Is Seidl's plan optimal for three particles with a Gaussian repulsion?

On a continuous line, the unit cells from x = 0 to 6 have constant densities ρ = A 0.25, B 0.5, C 0.75, D 0.75, E 0.5, F 0.25. Pairs at distance d repel with w = exp(−d²/20.25). V is the least mean repulsion of any plan, a joint distribution of the 3 positions with density ρ.

Bounds on V are rounded outwards (lower ones down, upper ones up), and percentages come from the printed numbers. Numbers after “at least” are rounded down, and those after “within” up, as is the constant κ.

With ∫xρ = 9 and ∫x²ρ = 33.00, the mean d² of a pair is at most (33.00 − 81/3) = 6.00, which would need a fixed centre of mass. As w is falling and convex in d², V ≥ 2.230.

The running totals of ρ are 0.25, 0.75, 1.5, 2.25, 2.75, 3. Seidl's plan puts particles where they reach t, t + 1 and t + 2, for t uniform in (0, 1), moving linearly through
t | positions | repulsion, at the unrounded positions
0 | 0, 2.33, 3.67 | 2.195
0.25 | 1, 2.67, 4 | 2.429
0.5 | 1.5, 3, 4.5 | 2.431
0.75 | 2, 3.33, 5 | 2.429
1 | 2.33, 3.67, 6 | 2.195
Integrating over t gives V ≤ 2.371913. The plan would be optimal if w were convex in d, but w is concave below d ≈ 3.18. The tangent at d = 5.05 stays under w down to 0, and using it on that stretch makes w convex and gives V ≥ 2.099611. The two differ because neighbours come within 1.34.

A plan on cell centres becomes a continuous one, with the same distances, when all particles slide together across their cells. This one gives V ≤ 2.345:
probability | cells | d | repulsion, rounded
0.25 | ADE | 3, 4, 1 | 0.641 + 0.454 + 0.952 = 2.047
0.25 | BCF | 1, 4, 3 | 0.952 + 0.454 + 0.641 = 2.047
0.25 | BDD | 2, 2, 0 | 0.821 + 0.821 + 1.000 = 2.642
0.25 | CCE | 0, 2, 2 | 1.000 + 0.821 + 0.821 = 2.642

For a lower bound, take any plan and round each coordinate up or down at random, independently and without bias, to a mesh of spacing h. That adds a variance of h²/6 on average, so if w″ ≤ κ the repulsion rises by at most κh²/6 for each pair, or κh²/2 in all. Here w″ peaks at d² = 30.375, and κ = 0.0441 suffices. Whatever the plan, each cell's weight goes equally to its ends, giving node occupations m. So for any potential u on the nodes, the rounded plan costs at least the mesh bound, Σmu + min(repulsion − Σu), minimized over all their configurations. For h = 1, with an optimal u rounded:
x = 0, 1, 2, 3, 4, 5, 6: m = 0.125, 0.375, 0.625, 0.75, 0.625, 0.375, 0.125; u = 0, 0.375, 0.693, 0.832, 0.709, 0.398, 0.031
Rounded down, Σmu is 1.794 and the minimum is 0.4893, with particles at 1, 4 and 4.

Finer meshes, with upper bounds from sliding plans across cells of side h (the best of which stands for V in gap/V), give
h | nodes | mesh bound | κh²/2, rounded up | V ≥ | V ≤ | gap/V | time
1 | 7 | 2.283 | 0.023 | 2.260 | 2.345 | 3.7% | <0.01 s
1/2 | 13 | 2.3041 | 0.0056 | 2.2985 | 2.3199 | 0.93% | <0.01 s
1/4 | 25 | 2.3110 | 0.0014 | 2.3096 | 2.3151 | 0.24% | 0.01 s
1/8 | 49 | 2.31251 | 0.00035 | 2.31216 | 2.31348 | 0.057% | 0.03 s
1/16 | 97 | 2.31293 | 0.00009 | 2.31284 | 2.31318 | 0.015% | 0.1 s
1/32 | 193 | 2.313033 | 0.000022 | 2.313011 | 2.313095 | 0.0036% | 0.7 s

In the finest mesh plan, particles can coincide, and the centre of mass has variance 0.083, against 0.31 in Seidl's. A particle's mean distance to its nearest neighbour, by its cell, is (uncertified)
cell | A | B | C | D | E | F
Seidl's plan | 2.00 | 1.50 | 1.36 | 1.36 | 1.50 | 2.00
mesh plan | 3.02 | 1.49 | 0.57 | 0.56 | 1.49 | 3.02

The best of these bounds are 2.313011 ≤ V ≤ 2.313095, so Seidl's plan is too high by at least 2.5%. Changing the range in w = exp(−d²/s), and taking the better of the mesh h = 1/16 and the bounds from Seidl's plan:
s | V ≥ | V ≤ | Seidl's plan | which is
2.25 | 0.69689 | 0.69758 | 0.69758 | within 0.100%, but not proved optimal
6.25 | 1.5019 | 1.5026 | 1.5420 | too high by at least 2.6%
49 | 2.6751 | 2.6753 | 2.7122 | too high by at least 1.3%
182.25 | 2.90472 | 2.90479 | 2.91814 | too high by at least 0.45%